30 + 2 unequal charges on the sphere S³ with the Yukawa repulsion exp(−2r)/r

32 classical particles lie on the unit sphere in ℝ⁴: 30 of kind A with charge q = 1 and 2 of kind B with charge q = 6. A pair at chord distance r has the energy qq′ times exp(−2r)/r. Enclose the lowest total energy E₀.

Bounds are rounded outwards (lower ones down, upper ones up). Unless stated otherwise, gaps come from the printed bounds.

Write exp(−2r)/r as f(t), with t = x·y = 1 − r²/2. The zonal polynomials of S³ are P₁ = t, P₂ = (4t² − 1)/3, P₃ = 2t³ − t, P₄ = (16t⁴ − 12t² + 1)/5, … By the addition theorem, Σ_ij z_i z_j P_k(t_ij) ≥ 0 for any weights z.

First take z = q. Then any h = Σ c_k P_k ≤ f with c₁, c₂, … ≥ 0 gives E₀ ≥ [1764c₀ − 102h(1)]/2, as Σq = 42 and Σq² = 102. That is the Delsarte–Yudin problem for M = 294/17 ≈ 17.294 equal particles. If their low multipoles vanished, a particle's partners would have Σ t^j = M⟨t^j⟩ − 1, with the uniform average ⟨t^j⟩, that is −1, 3.3235, −1, 1.1618, −1, … The best h of degree m touches f at the nodes t of their Gauss or Radau rule, with weights w, and proves 51 Σ w f. The table uses the unrounded t and w.
m | t (w) | f(t) | lower bound
1 | −0.061 (16.29) | 0.03724 | 30.9
2 | −1 (3.02), 0.152 (13.28) | 0.009158, 0.05676 | 39.8
3 | −0.574 (7.05), 0.330 (9.24) | 0.01622, 0.08521 | 45.99
4 | −1 (0.69), −0.460 (7.25), 0.363 (8.35) | 0.009158, 0.01920, 0.09259 | 46.84

A single h touches f at the same t for all pairs, whatever their charges. Instead give pairs of the kinds a and b their own h_ab = c_ab + Σ G_k[a, b] P_k ≤ f. If the matrices G_k are positive semidefinite, each multipole term T_k = ½ Σ_ij q_i q_j G_k[a_i, a_j] P_k(t_ij) is nonnegative, and E is a constant plus Σ_pairs qq′(f − h_ab) + Σ T_k. A certificate of degree 4, checked in interval arithmetic, is
h_AA = 0.08518 + 0.1788 P₁ + 0.1742 P₂ + 0.1207 P₃ + 0.049 P₄
h_AB = 0.07174 + 0.1264 P₁ + 0.0962 P₂ + 0.0423 P₃ + 0.0061 P₄
h_BB = 0.05905 + 0.0894 P₁ + 0.0532 P₂ + 0.0149 P₃ + 0.0008 P₄
The G_k pass an exact positivity test, with determinants 7.8×10⁻⁶, 1.3×10⁻⁵, 9.1×10⁻⁶, 2.0×10⁻⁶. The constant is qq′c_ab for each pair, less ½q² Σ_k G_k[a, a] for each particle:
E₀ ≥ 435 × 0.08518 + 360 × 0.07174 + 36 × 0.05905 − 15 × 0.5227 − 36 × 0.1583 = 51.4662.

Semidefinite programs give the best certificates. The middle columns are the dual optimum's nearest shell with at least 0.05 partners, as t (partners), and are uncertified.
degree | A around A | A around B | B around B | lower bound | seconds
1 | 0.001 (29) | −0.115 (30) | −0.24 (1) | 31.3 | 0.07
2 | 0.245 (23.43) | 0.065 (24.54) | −0.146 (1) | 40.9 | 0.1
4 | 0.548 (11.84) | 0.215 (19.41) | −0.144 (0.48) | 51.50 | 0.2
5 | 0.597 (9.51) | 0.284 (15.48) | −0.078 (0.85) | 53.062 | 0.2
7 | 0.612 (8.54) | 0.31 (15.7) | −0.703 (0.31) | 53.452 | 0.3
12 | 0.614 (8.43) | 0.308 (15.76) | −0.718 (0.36) | 53.471 | 0.6
20 | 0.614 (8.43) | 0.308 (15.77) | −0.713 (0.37) | 53.471 | 1.1

The best of 800 numerical descents has its nearest pairs in these ranges (up to four in a row).
pairs | t (partners) | energy of all such pairs
A around A | 0.69 to 0.44 (8.2), 0.35 to 0.22 (1.53), 0.16 to −0.35 (11.67), −0.41 (0.27) | 33.917
A around B | 0.36 to 0.3 (15), −0.3 to −0.36 (15) | 19.501
B around B | −1 (1) | 0.330
So 53.471 ≤ E₀ ≤ 53.748. Relative to the correlation energy (the 49.48 saved over random positions), the gap is 14% with a single h of degree 4, and with matrices 45% at degree 1, 26% at 2, 4.5% at 4, 1.4% at 5, 0.60% at 7, 0.56% at 12 and 0.56% at 20.

From unrounded values, the last gap comes from f − h on AA pairs (49%), T₄ (12%), T₁₀ (10%), T₉ (9%) and other terms, each no larger (20% in all). In the degree-20 certificate, the top eigenvectors of G₁, G₂, …, times the charges, weight a B 4, 2.95, 1.66, 0.28, −1.01, −2 times as much as an A, against the charge ratio 6.